The order of the low levels of LiHeH⁴⁺ (triangle with sides R and 3R/2 at 60°, R = 1.25 bohr)

Two electrons move in the continuum around fixed nuclei: Li is a distance R from H and He is 3R/2 from it, at an angle of 60°, where R = 1.25. In atomic units Ĥ = h₁ + h₂ + 1/r₁₂, with h = −∇²/2 − 3/r_Li − 1/r_H − 2/r_He. Energies omit the nuclear repulsion, 3/1.25 + 6/1.6536 + 2/1.875 ≈ 7.095. The point group is Cs, with Li at (−0.54, 0.31, 0), H at (−0.54, −0.94, 0) and He at (1.08, 0, 0). Levels are numbered 1¹A′, 2¹A′, … in each sector. How much of their order can be proved?

Bounds are rounded outwards (lower ones down, upper ones up). Gaps come from the printed numbers.

The states of h below −1.42 are counted by the eigenvalues above 1 of its Birman–Schwinger kernel. Expanding that in 1518 Sturmians, with a bound on the rest, shows that eigenvalue number 14 is at most 0.964, so there are only 13: 9×a′ + 4×a″. Gaussian orbitals |i⟩ approximate those, and 5×a′ + 2×a″ more allow for correlation. Bounds on their residuals prove h ≥ Σ eᵢ|i⟩⟨i| − 1.42(1 − P), where P projects on all 20. These are the main ones used below, with their radius about the centre of charge, their mean inverse distance from each kind of centre (which shows where they sit) and their e:

orbital | √⟨r²⟩ | ⟨1/r_Li⟩ | ⟨1/r_H⟩ | ⟨1/r_He⟩ | e
1a′ | 0.814 | 2.95 | 0.83 | 0.63 | −6.549
2a′ | 1.21 | 0.79 | 0.59 | 1.98 | −4.340
3a′ | 1.34 | 0.92 | 1.41 | 0.63 | −3.322
1a″ | 1.46 | 0.87 | 0.66 | 0.62 | −2.838
4a′ | 1.9 | 0.87 | 0.61 | 0.53 | −2.460
5a′ | 1.6 | 0.88 | 0.55 | 0.85 | −2.384

Without repulsion a configuration has its bare energy, the sum of its e. A state with an electron outside P is only known to lie above −6.549 − 1.42 = −7.969, a ceiling on every bound from these orbitals. Bazley's projection restores part of the repulsion: by Cauchy–Schwarz, 1/r₁₂ is at least the operator that is (Q r₁₂ Q)⁻¹ on a set Q of configurations and 0 elsewhere, so that replacement lowers every level. Here Q holds all 400 products, and the true Ĥ in the same space gives upper bounds (11 s). Each gap is relative to the level's distance below the one-electron ion at −6.546.

level | leading configuration (uncertified) | its bare energy | lower | upper | gap
1¹A′ | (1a′)² 94% | −6.549 − 6.549 = −13.098 | −11.574 | −11.418 | 3.2%
1³A′ | 1a′ 2a′ 99% | −6.549 − 4.340 = −10.889 | −10.254 | −10.235 | 0.52%
2¹A′ | 1a′ 2a′ 94% | −6.549 − 4.340 = −10.889 | −10.152 | −10.092 | 1.7%
2³A′ | 1a′ 3a′ 98% | −6.549 − 3.322 = −9.871 | −9.142 | −9.120 | 0.85%
3¹A′ | 1a′ 3a′ 94% | −6.549 − 3.322 = −9.871 | −9.037 | −8.980 | 2.3%
1³A″ | 1a′ 1a″ 96% | −6.549 − 2.838 = −9.387 | −8.681 | −8.659 | 1.0%
1¹A″ | 1a′ 1a″ 92% | −6.549 − 2.838 = −9.387 | −8.617 | −8.575 | 2.1%
3³A′ | 1a′ 4a′ 75% | −6.549 − 2.460 = −9.009 | −8.372 | −8.336 | 2.0%
4¹A′ | 1a′ 4a′ 70% | −6.549 − 2.460 = −9.009 | −8.310 | −8.235 | 4.4%
4³A′ | 1a′ 5a′ 76% | −6.549 − 2.384 = −8.933 | −8.279 | −8.220 | 3.5%
5¹A′ | 1a′ 5a′ 69% | −6.549 − 2.384 = −8.933 | −8.215 | −8.100 | 7.4%

The same calculation puts every other level at −8.081 or above, so exactly 6·1 + 5·3 = 21 states lie lower, counting each level's spin and spatial degeneracy. The proved order is 1¹A′ < 1³A′ < 2¹A′ < 2³A′ < 3¹A′ < 1³A″ < 1¹A″ < 3³A′ < {4¹A′, 4³A′} < 5¹A′, with overlapping enclosures in braces.

Separate Temple–Lehmann bounds with correlated Gaussians narrow 1¹A′ to [−11.4317877, −11.4317229], 1³A′ to [−10.237052, −10.236921], 2¹A′ to [−10.10016, −10.09967] and 1³A″ to [−8.663376, −8.662555].

Where one configuration makes up at least half of both a triplet and a singlet of the same symmetry, the best of these enclosures test Hund's rule. The means are those of the pure configuration in each spin:

configuration | levels | ⟨r₁₂⟩ | ⟨1/r₁₂⟩ | singlet − triplet | lower level
1a′ 2a′ | 1³A′, 2¹A′ | 1.68, 1.58 | 0.664, 0.806 | [0.136761, 0.137382] | triplet
1a′ 3a′ | 2³A′, 3¹A′ | 1.50, 1.37 | 0.777, 0.953 | [0.083, 0.162] | triplet
1a′ 1a″ | 1³A″, 1¹A″ | 1.54, 1.42 | 0.769, 0.909 | [0.045555, 0.088376] | triplet
1a′ 4a′ | 3³A′, 4¹A′ | 1.67, 1.59 | 0.724, 0.874 | [0.026, 0.137] | triplet
1a′ 5a′ | 4³A′, 5¹A′ | 1.71, 1.65 | 0.701, 0.848 | [0.005, 0.179] | triplet